A donor in a parabolic wire and a parallel magnetic field

The confinement has ω_x = 0.5 and ω_y = 1, and B = 1 lies along z. In effective atomic units and without spin, H = ½(p + A)² + 0.125x² + ½y² − 1/r, with A = (−(2/3)y, (1/3)x, 0). Enclose E, the lowest level with even parity under (x, y) → (−x, −y) and even parity under z → −z, in the 3D continuum.

Bounds, including intermediate ones, are rounded outwards (lower ones down, upper ones up), and each ε up to which W ≥ 0 is proved is rounded down. Gaps and percentages come from the printed numbers.

Expanded, H = H₀ − 1/r with H₀ = ½p² + (13/72)x² + (13/18)y² + (1/3)x p_y − (2/3)y p_x. Its normal modes have Ω⁴ − 2.25Ω² + 0.25 = 0, or Ω = 0.34237 and 1.4604, and motion along z is free. So its spectrum in the sector starts at E₀ ≈ 0.9014.

By the diamagnetic inequality, 0.375(p + A)² − 1/r ≥ −0.5/0.75. The rest of H is at least 0.3952, so E ≥ −0.2715. Giving 0.34p² to the attraction puts its level n = 1 at −0.5/0.68. Then H₀ − 0.34p² has Ω⁴ − (46/45)Ω² + 7.90123e-5 = 0, or Ω = 0.00879207 and 1.01101, so it's at least 0.5099. Together, E ≥ −0.2254. From above, the trial function e^(−λr) with nℓ, m = 1s, 0 has ⟨H⟩ = 0.5λ² − λ + (65/72)/λ², and λ = 1.5 gives E ≤ 0.0263.

To prove E ≥ ε, show that H − ε has no negative eigenvalue. For a share t of the kinetic energy, write H − ε = [t(p² + λ²)/2 − 1/r] + W. The bracket is diagonal in the Sturmians, which are Coulomb functions with the common exponent λ and ⟨1/r⟩ = 1. Its entries are tλn − 1, with n = radial nodes + ℓ + 1, so only the first few are negative. If W ≥ 0, then W ≥ WP(PWP)⁻¹PW for any projector P (Aronszajn), and with P on a few Sturmians that leaves a finite matrix. For one function φ, with w = ⟨s, Wφ⟩ on each Sturmian s, the determinant changes sign, so that one negative eigenvalue is lifted, if ⟨φ, Wφ⟩ + Σw²/(tλn − 1) < 0. Sturmians left out of a table have w = 0.

Take t = 0.47, λ = 1.8 and ε = −0.118. Then H₀ − 0.235p² has Ω⁴ − (1009/720)Ω² + 0.02578 = 0, or Ω = 0.13654 and 1.1759, so it's at least 0.65622. That is at least ε + tλ²/2 = 0.6434, so W ≥ 0. For the single Sturmian φ with nℓ, m = 1s, 0,
  Wφ = [0.954/r − 1.502 + (13/72)x² + (13/18)y² + (1/3)x p_y − (2/3)y p_x]φ.
The table has each operator's element between s and φ at λ = 1. By scaling, w is their sum with the weights −1.502/1.8 ≈ −0.83444, (13/72)/1.8³ ≈ 0.030959, (13/18)/1.8³ ≈ 0.12384, (1/3)/1.8 ≈ 0.18519 and (−2/3)/1.8 ≈ −0.37037, plus 0.954 for s = φ.
s (nℓ, m) | overlap | x² | y² | x p_y | y p_x | w | tλn − 1 | w²/(tλn − 1)
1s, 0 | 1 | 1 | 1 | 0 | 0 | 0.2744 | −0.154 | −0.4889
2s, 0 | −√2/2 | −3√2/2 | −3√2/2 | 0 | 0 | 0.2617 | 0.692 | 0.09897
3s, 0 | 0 | √3 | √3 | 0 | 0 | 0.2681 | 1.538 | 0.04673
3d, 2 | 0 | 3/2 | −3/2 | 1/2 | 1/2 | −0.2319 | 1.538 | 0.03497
3d, 0 | 0 | −√6/2 | −√6/2 | 0 | 0 | −0.1896 | 1.538 | 0.02337
3d, −2 | 0 | 3/2 | −3/2 | −1/2 | −1/2 | −0.04673 | 1.538 | 0.0014
4s, 0 | 0 | −1/2 | −1/2 | 0 | 0 | −0.07740 | 2.384 | 0.0025
4d, 2 | 0 | −√6/4 | √6/4 | 0 | 0 | 0.05688 | 2.384 | 0.0014
4d, 0 | 0 | 1/2 | 1/2 | 0 | 0 | 0.07740 | 2.384 | 0.0025
4d, −2 | 0 | −√6/4 | √6/4 | 0 | 0 | 0.05688 | 2.384 | 0.0014
The last column and ⟨φ, Wφ⟩ = 0.2744 add up to −0.0013 < 0. That lifts the bracket's only negative entry, so E ≥ −0.118.

Now P takes all Sturmians with n ≤ N. The upper bound is Rayleigh–Ritz's in the same shells, with its own λ, and both are checked in interval arithmetic.
N | functions | λ | t | lower | upper | gap/binding | seconds, given λ
1 | 1 | 1.8 | 0.47 | −0.118 | 0.03 | 0.15 | 0.01
2 | 2 | 2.4 | 0.3 | −0.110 | −0.019 | 0.093 | 0.02
3 | 6 | 1.9 | 0.425 | −0.0850 | −0.0671 | 0.018 | 0.02
5 | 19 | 2.5 | 0.27 | −0.0784 | −0.0749 | 0.0036 | 0.03
7 | 44 | 2.5 | 0.27 | −0.07619 | −0.075891 | 3.1e-4 | 0.04
10 | 110 | 3 | 0.196 | −0.076005 | −0.0759842 | 2.1e-5 | 0.2
14 | 280 | 2.5 | 0.27 | −0.07599085 | −0.07599024 | 6.2e-7 | 0.5
With E₀ ≈ 0.901387819, the binding energy obeys 0.97737805 ≤ E₀ − E ≤ 0.97737867, and relative gaps use its lower end. The earlier lower bounds fall short of the best upper one by 20% (diamagnetic inequality), 15% (shared kinetic energy) and 4.3% (one-function projection).

Perturbation theory from −1/2 adds 65/72 at first order, and −2.920 (ℓ = 0) and −1.440 (ℓ = 2) at second order. Its total, −3.96, is below the best lower bound by 397% of the binding energy.

Keeping only the lowest angular momenta, at N = 10 and the same λ, with t searched afresh:
max ℓ | its weight in ψ at N = 14 (uncertified) | lower | upper
0 | 0.9759 | −0.110 | −0.027
2 | 0.0230 | −0.0795 | −0.0725
4 | 0.0010 | −0.07639 | −0.07565
6 | 7.3e-5 | −0.076047 | −0.075950

At N = 10 and λ = 3, a small t leaves more Sturmians with tλn < 1, and a large t makes W ≥ 0 fail sooner:
t | 1/(tλ) | W ≥ 0 is proved up to ε = | lower
0.02 | 16.7 | 0.8023 | none found
0.05 | 6.67 | 0.6535 | −0.07623
0.1 | 3.33 | 0.4051 | −0.076049
0.196 | 1.70 | −0.0738 | −0.076005
0.39 | 0.855 | −1.0510 | −1.052

The best Ritz function's moments (uncertified), with the first trial's in brackets, are ⟨1/r⟩ ≈ 1.36 (1.50), ⟨x²⟩ ≈ 0.432 (0.444), ⟨y²⟩ ≈ 0.315 (0.444), ⟨z²⟩ ≈ 0.621 (0.444) and ⟨L_z⟩ ≈ 0.0100 (0).

Other levels, bounded the same way:
sector | level | lower | upper | level − E ≥ | ≤
even m, odd in z | 1 | 0.6116 | 0.6146 | 0.6875 | 0.6906
odd m, even in z | 1 | 0.69981 | 0.69990 | 0.77580 | 0.77590
odd m, odd in z | 1 | 1.006 | 1.018 | 1.081 | 1.094

Varying a factor on the confining frequencies:
factor | E₀ | binding at least | at most
0.3 | 0.5483 | 0.85057 | 0.85058
0.7 | 0.725 | 0.91744 | 0.91745
1 | 0.9014 | 0.97737 | 0.97738
1.4 | 1.163 | 1.05609 | 1.05610